Where Temple's bound loses for ¹A₁, ³B₂ and ¹B₂ in two electrons on charges 3/2, 3/2, 3/2 and 1/2 (60° rhombus, R = 1.5 bohr)

Two electrons move in the continuum around fixed point charges: X(1), X(2), X(3) and X(4) go round a rhombus of side R, whose angle at X(1) is 60°, where R = 1.5. In atomic units Ĥ = h₁ + h₂ + 1/r₁₂, with h = −∇²/2 − (3/2)/r_X(1) − (3/2)/r_X(2) − (3/2)/r_X(3) − (1/2)/r_X(4). Energies omit the Coulomb energy among the centres, 3·(3/4)/1.5 + 2·(9/4)/1.5 + (9/4)/2.598 ≈ 5.366. The point group is C2v, with X(1) at (0, 1.30, −0.15), X(2) at (0, 0, 0.60), X(3) at (0, −1.30, −0.15) and X(4) at (0, 0, −0.90). In each of the sectors ¹A₁ (totally symmetric), ³B₂ (transforming like y) and ¹B₂, the levels are E₀ ≤ E₁ ≤ …, with each multiplet counted once. How is a trial function's residual spread over kinetic energy, and what does weighting it gain?

Bounds are rounded outwards (lower ones and ρ down, upper ones up), and gaps and percentages come from the printed numbers. Gaps, w and w·m are rounded up, and shares of ‖r‖² down.

Certified lower bounds on the levels of h include −3.646 (1a₁), −2.866 (1b₂), −2.395 (2a₁) and −1.385 (2b₂). Their sums bound the levels of Ĥ, as the repulsion is positive. Bazley's projection, 1/r₁₂ ≥ (Q r₁₂ Q)⁻¹ with Q spanned by the pairs of 38 orbitals, restores part of it:

sector | some low configurations without repulsion | Bazley's E₀ ≥ | Bazley's E₁ ≥
¹A₁ | (1a₁)² −7.292, 1a₁ 2a₁ −6.041, (1b₂)² −5.732 | −6.493 | −5.320
³B₂ | 1a₁ 1b₂ −6.512, 1b₂ 2a₁ −5.261, 1a₁ 2b₂ −5.031 | −5.990 | −4.763
¹B₂ | 1a₁ 1b₂ −6.512, 1b₂ 2a₁ −5.261, 1a₁ 2b₂ −5.031 | −5.726 | −4.675

For a normalized ψ of K symmetrized correlated Gaussians, λ = ⟨Ĥ⟩ is an upper bound and r = (Ĥ − λ)ψ is the residual. If λ < ρ ≤ E₁, then (Ĥ − E₀)(Ĥ − ρ) ≥ 0, which gives Temple's E₀ ≥ λ − ‖r‖²/(ρ − λ). Even with half its kinetic energy, h is certified to stay above −4.9. So with T the electrons' kinetic energy and any s > 0, Ĥ + c ≥ (T + s)/2 for c = 9.8 + s/2. Dividing the product by Ĥ + c discounts the residual's short wavelengths, and gives the weighted bound E₀ ≥ λ − μ(ρ + c)/(ρ − λ) for a certified μ ≥ 2⟨r|(T + s)⁻¹|r⟩. Both norms are rounded up far enough to cover the rounding of λ.

Both norms come from m(t) = ⟨r|exp(−tT)|r⟩, in which kinetic energies above about 1/t are damped: ‖r‖² = m(0), and μ must be at least 2∫exp(−st)m(t)dt over t > 0. That integrand is convex, so trapezoids overestimate it, and any μ ≥ Σ w·m will do. The weight w is exp(−st) times the lengths of the intervals beside t, with 2/s for the unbounded one. Each sector's first table has m for several bases, and that sum for the largest, all rounded up. Its second compares some smaller bases' gaps with their error, estimated by the height δ of their λ above the best one.

¹A₁ has ρ = −5.32, s = 2 and c = 10.8:

t | m, K = 16 | m, K = 64 | m, K = 256 | w | w·m
0 | 1.17 | 0.266 | 0.0399 | 2.00×10⁻⁵ | 7.98×10⁻⁷
2×10⁻⁵ | not computed | not computed | 0.00247 | 0.000100 | 2.47×10⁻⁷
0.0001 | not computed | 0.0429 | 0.000681 | 0.000480 | 3.27×10⁻⁷
0.0005 | 0.441 | 0.0179 | 0.000200 | 0.00190 | 3.80×10⁻⁷
0.002 | 0.185 | 0.00685 | 7.94×10⁻⁵ | 0.00947 | 7.52×10⁻⁷
0.01 | 0.0667 | 0.00200 | 2.56×10⁻⁵ | 0.0471 | 1.21×10⁻⁶
0.05 | 0.0174 | 0.000446 | 6.10×10⁻⁶ | 0.172 | 1.05×10⁻⁶
0.2 | 0.00265 | 6.97×10⁻⁵ | 1.00×10⁻⁶ | 0.637 | 6.37×10⁻⁷
1 | 0.000168 | 3.50×10⁻⁶ | 6.63×10⁻⁸ | 0.244 | 1.62×10⁻⁸

The sum is at most 5.42×10⁻⁶. With μ = 5.42×10⁻⁶ and λ = −6.4599106 the gap is 5.42×10⁻⁶·5.48/1.1399106 ≤ 0.0000261, against Temple's 0.0399/1.1399106 ≤ 0.0351. So E₀ ∈ [−6.4599367, −6.4599106].

K | λ | δ | ‖r‖² | μ | Temple gap/δ | weighted gap/δ
4 | −6.407 | 0.0529 | 2.71 | 0.106 | 47 | 10
8 | −6.436 | 0.0239 | 1.90 | 0.0441 | 71 | 9.1
16 | −6.4550 | 0.00491 | 1.17 | 0.0111 | 210 | 11
32 | −6.4589 | 0.00101 | 0.602 | 0.00255 | 523 | 12
64 | −6.45977 | 0.000141 | 0.266 | 0.000364 | 1655 | 12

³B₂ has ρ = −4.763, s = 2 and c = 10.8:

t | m, K = 16 | m, K = 64 | m, K = 256 | w | w·m
0 | 1.01 | 0.226 | 0.0400 | 5.00×10⁻⁶ | 2.00×10⁻⁷
5×10⁻⁶ | not computed | not computed | 0.00222 | 2.00×10⁻⁵ | 4.44×10⁻⁸
2×10⁻⁵ | not computed | not computed | 0.000912 | 9.50×10⁻⁵ | 8.67×10⁻⁸
0.0001 | not computed | 0.0212 | 0.000293 | 0.000480 | 1.41×10⁻⁷
0.0005 | 0.306 | 0.00746 | 0.000105 | 0.00190 | 2.00×10⁻⁷
0.002 | 0.137 | 0.00298 | 4.61×10⁻⁵ | 0.00947 | 4.37×10⁻⁷
0.01 | 0.0446 | 0.000934 | 1.66×10⁻⁵ | 0.0471 | 7.82×10⁻⁷
0.05 | 0.0115 | 0.000249 | 3.87×10⁻⁶ | 0.172 | 6.66×10⁻⁷
0.2 | 0.00208 | 3.40×10⁻⁵ | 5.28×10⁻⁷ | 0.637 | 3.37×10⁻⁷
1 | 0.000145 | 1.63×10⁻⁶ | 2.16×10⁻⁸ | 0.244 | 5.28×10⁻⁹

The sum is at most 2.90×10⁻⁶. With μ = 2.91×10⁻⁶ and λ = −5.9797612 the gap is 2.91×10⁻⁶·6.037/1.2167612 ≤ 0.0000145, against Temple's 0.0400/1.2167612 ≤ 0.0329. So E₀ ∈ [−5.9797757, −5.9797612].

K | λ | δ | ‖r‖² | μ | Temple gap/δ | weighted gap/δ
4 | −5.936 | 0.0438 | 2.64 | 0.0819 | 51 | 9.6
8 | −5.964 | 0.0158 | 1.65 | 0.0312 | 87 | 9.9
16 | −5.9763 | 0.00346 | 1.01 | 0.00784 | 241 | 11
32 | −5.97919 | 0.000571 | 0.581 | 0.00139 | 837 | 12
64 | −5.979693 | 6.82×10⁻⁵ | 0.226 | 0.000185 | 2724 | 13

¹B₂ has ρ = −4.675, s = 2 and c = 10.8:

t | m, K = 16 | m, K = 64 | m, K = 256 | w | w·m
0 | 1.21 | 0.251 | 0.0372 | 2.00×10⁻⁵ | 7.44×10⁻⁷
2×10⁻⁵ | not computed | not computed | 0.00152 | 0.000100 | 1.52×10⁻⁷
0.0001 | not computed | 0.0398 | 0.000510 | 0.000480 | 2.45×10⁻⁷
0.0005 | 0.418 | 0.0177 | 0.000191 | 0.00190 | 3.63×10⁻⁷
0.002 | 0.167 | 0.00677 | 8.02×10⁻⁵ | 0.00947 | 7.60×10⁻⁷
0.01 | 0.0597 | 0.00181 | 2.68×10⁻⁵ | 0.0471 | 1.27×10⁻⁶
0.05 | 0.0167 | 0.000407 | 5.95×10⁻⁶ | 0.172 | 1.03×10⁻⁶
0.2 | 0.00289 | 6.59×10⁻⁵ | 8.42×10⁻⁷ | 0.637 | 5.37×10⁻⁷
1 | 0.000170 | 5.54×10⁻⁶ | 4.04×10⁻⁸ | 0.244 | 9.86×10⁻⁹

The sum is at most 5.12×10⁻⁶. With μ = 5.12×10⁻⁶ and λ = −5.6883979 the gap is 5.12×10⁻⁶·6.125/1.0133979 ≤ 0.0000310, against Temple's 0.0372/1.0133979 ≤ 0.0368. So E₀ ∈ [−5.6884289, −5.6883979].

K | λ | δ | ‖r‖² | μ | Temple gap/δ | weighted gap/δ
2 | −5.505 | 0.183 | 3.58 | 0.296 | 24 | 12
4 | −5.629 | 0.0594 | 2.99 | 0.114 | 53 | 12
8 | −5.665 | 0.0234 | 2.15 | 0.0444 | 93 | 12
16 | −5.6835 | 0.00490 | 1.21 | 0.0106 | 245 | 13
64 | −5.68827 | 0.000128 | 0.251 | 0.000341 | 1935 | 16

At most 2.72 m(t) of ‖r‖² can lie at kinetic energies T < 1/t, so the rest lies higher. That share is shown for the largest basis, using a lower bound on its ‖r‖². The table also gives the factors by which the error and the two norms fall as K grows, and the enclosure's width relative to the ionization energy (the ion's ground energy, from a separate trial function, less this level's upper bound: −3.644 + 6.459 = 2.815 for ¹A₁, −3.644 + 5.979 = 2.335 for ³B₂, −3.644 + 5.688 = 2.044 for ¹B₂).

sector | share of ‖r‖² | K | δ falls by | μ by | ‖r‖² by | width | seconds for the largest basis
¹A₁ | 1 − 2.72·0.00247/0.0398 ≥ 83% at T > 50000 | 16 → 64 | 35 | 30 | 4.4 | 0.00093% | 72
³B₂ | 1 − 2.72·0.00222/0.0398 ≥ 84% at T > 200000 | 16 → 64 | 51 | 42 | 4.5 | 0.00062% | 78
¹B₂ | 1 − 2.72·0.00152/0.0371 ≥ 88% at T > 50000 | 8 → 64 | 183 | 130 | 8.6 | 0.0015% | 80